Delsarte–Yudin bounds for 35 axes on ℝP² with the flat-topped repulsion exp(−(r/0.5)⁴)

N = 35 undirected axes in ℝ³ act as classical particles. Two at an angle θ have the distance r = sin θ. The energy E sums exp(−(r/0.5)⁴) over all 595 pairs, and E₀ is its minimum. Particles may coincide.

Bounds are rounded outwards (lower ones down, upper ones up). Gaps and the slack on the trial come from the printed bounds.

Write exp(−(r/0.5)⁴) as f(t), with t = cos²θ. The zonal polynomials of ℝP² are P₁ = (3t − 1)/2, P₂ = (35t² − 30t + 3)/8, P₃ = (231t³ − 315t² + 105t − 5)/16, P₄ = (6435t⁴ − 12012t³ + 6930t² − 1260t + 35)/128, P₅ = (46189t⁵ − 109395t⁴ + 90090t³ − 30030t² + 3465t − 63)/256, … By the addition theorem, each structure factor S_k = 1 + (2/35) Σ_pairs P_k(t) is a sum of squares. For h = Σ c_k P_k,
E = 612.5 c₀ − 17.5 h(1) + Σ_pairs (f − h) + 17.5 Σ_(k≥1) c_k S_k,
so E₀ ≥ 612.5 c₀ − 17.5 h(1) if h ≤ f and c₁, c₂, … ≥ 0. Numerically f = 0.120 + 0.468 P₁ + 0.441 P₂ + 0.166 P₃ − 0.0597 P₄ − 0.105 P₅ − 0.0482 P₆ + … The negative P₄ term rules out h = f.

Linear programs find h, and interval arithmetic proves h ≤ f. The dual optimum (uncertified) gives a particle w partners at each contact point t, and its first negative S_k shows the least degree worth trying next.
degree | t (w) with w ≥ 0.01 | f(t) | lower bound | next S_k ≤ −0.002 (k ≤ 30) | seconds
1 | 0.314 (34) | 0.001 | 0.3 | S₂ = −12 | 0.02
2 | 0 (15), 0.563 (19) | 1×10⁻⁷, 0.047 | 15.5 | S₃ = −9.0 | 0.02
3 | 0.08 (19.3), 0.58 (13.4), 1 (1.4) | 1×10⁻⁶, 0.059, 1 | 38.11 | S₆ = −2.2 | 0.03
6 | 0 (2.4), 0.098 (17.3), 0.589 (13), 1 (1.3) | 1×10⁻⁷, 2×10⁻⁶, 0.067, 1 | 38.51 | S₇ = −1.2 | 0.03
8 | 0.053 (11.3), 0.138 (8.7), 0.596 (12.7), 1 (1.3) | 6×10⁻⁷, 7×10⁻⁶, 0.073, 1 | 38.75 | S₁₂ = −0.012 | 0.03
12 | 0.053 (11.3), 0.138 (8.6), 0.595 (12.7), 1 (1.3) | 6×10⁻⁷, 7×10⁻⁶, 0.072, 1 | 38.75 | S₂₀ = −1.1 | 0.04
20 | 0.049 (8.8), 0.085 (4.1), 0.144 (7.1), 0.596 (12.7), 1 (1.3) | 5×10⁻⁷, 2×10⁻⁶, 8×10⁻⁶, 0.073, 1 | 38.75 | – | 0.05

The best of 300 descents puts the particles on 15 sites, to within r = 0.02: 5 sites holding 3 and 10 sites holding 2. Between sites t runs from 2×10⁻⁶ to 0.653. Its S_k start 0.053, 0.016, 0.032, 1.6, 8.3, 0.30. Its verified energy gives 38.75 ≤ E₀ ≤ 40.65. Random positions average 71.60, so the correlation energy (the amount that the upper bound saves) is 30.95. Relative to the correlation energy, the gap is 130% at degree 1, 81% at 2, 8.2% at 3, 6.9% at 6, 6.1% at 8, 6.1% at 12 and 6.1% at 20.

A short certificate is exactly
h = 0.09145 + 0.3726 P₁ + 0.372 P₂ + 0.1517 P₃ + 0.0122 P₆,
with h ≤ f proved on 16 subintervals. It has h(1) = 0.99995 against f(1) = 1, so E₀ ≥ 38.51. Its slack on the trial is 2.14. From unrounded values, the S_k supply 27.9% of that, including S₁ (16.2%), S₂ (4.8%), S₃ (3.9%) and S₆ (3.0%). The table shares out the rest, assigning the trial's pairs to the nearest local minimum of f − h.
t | P₁, P₂, P₃, P₆ | f | h | pairs | share of slack
0 | −0.5, 0.375, −0.313, 0.226 | 1×10⁻⁷ | −4×10⁻⁶ | 78 | 1.2%
0.098 | −0.353, 0.05, 0.155, −0.154 | 2×10⁻⁶ | −5×10⁻⁶ | 258 | 7.8%
0.589 | 0.384, −0.316, −0.327, −0.013 | 0.06702 | 0.06702 | 234 | 63.0%
1 | 1, 1, 1, 1 | 1.00000 | 0.99995 | 25 | 0.1%

The same h gives E₀ ≥ 0.045725N² − 0.499975N for every N.
N | lower | trial's sites × occupancy | upper
33 | 33.29 | 3×3 + 12×2 | 35.31
34 | 35.85 | 4×3 + 11×2 | 38.08
35 | 38.51 | 5×3 + 10×2 | 40.65
36 | 41.26 | 6×3 + 9×2 | 43.43
37 | 44.09 | 7×3 + 8×2 | 46.25

Must particles come close? If all pairs have r ≥ r₀, h ≤ f is only needed there, and degree 30 gives E ≥ 39.15 for r₀ = 0.05, E ≥ 40.53 for r₀ = 0.1 and E ≥ 45.54 for r₀ = 0.2. The last exceeds the upper bound, so every ground state has a pair with r < 0.2.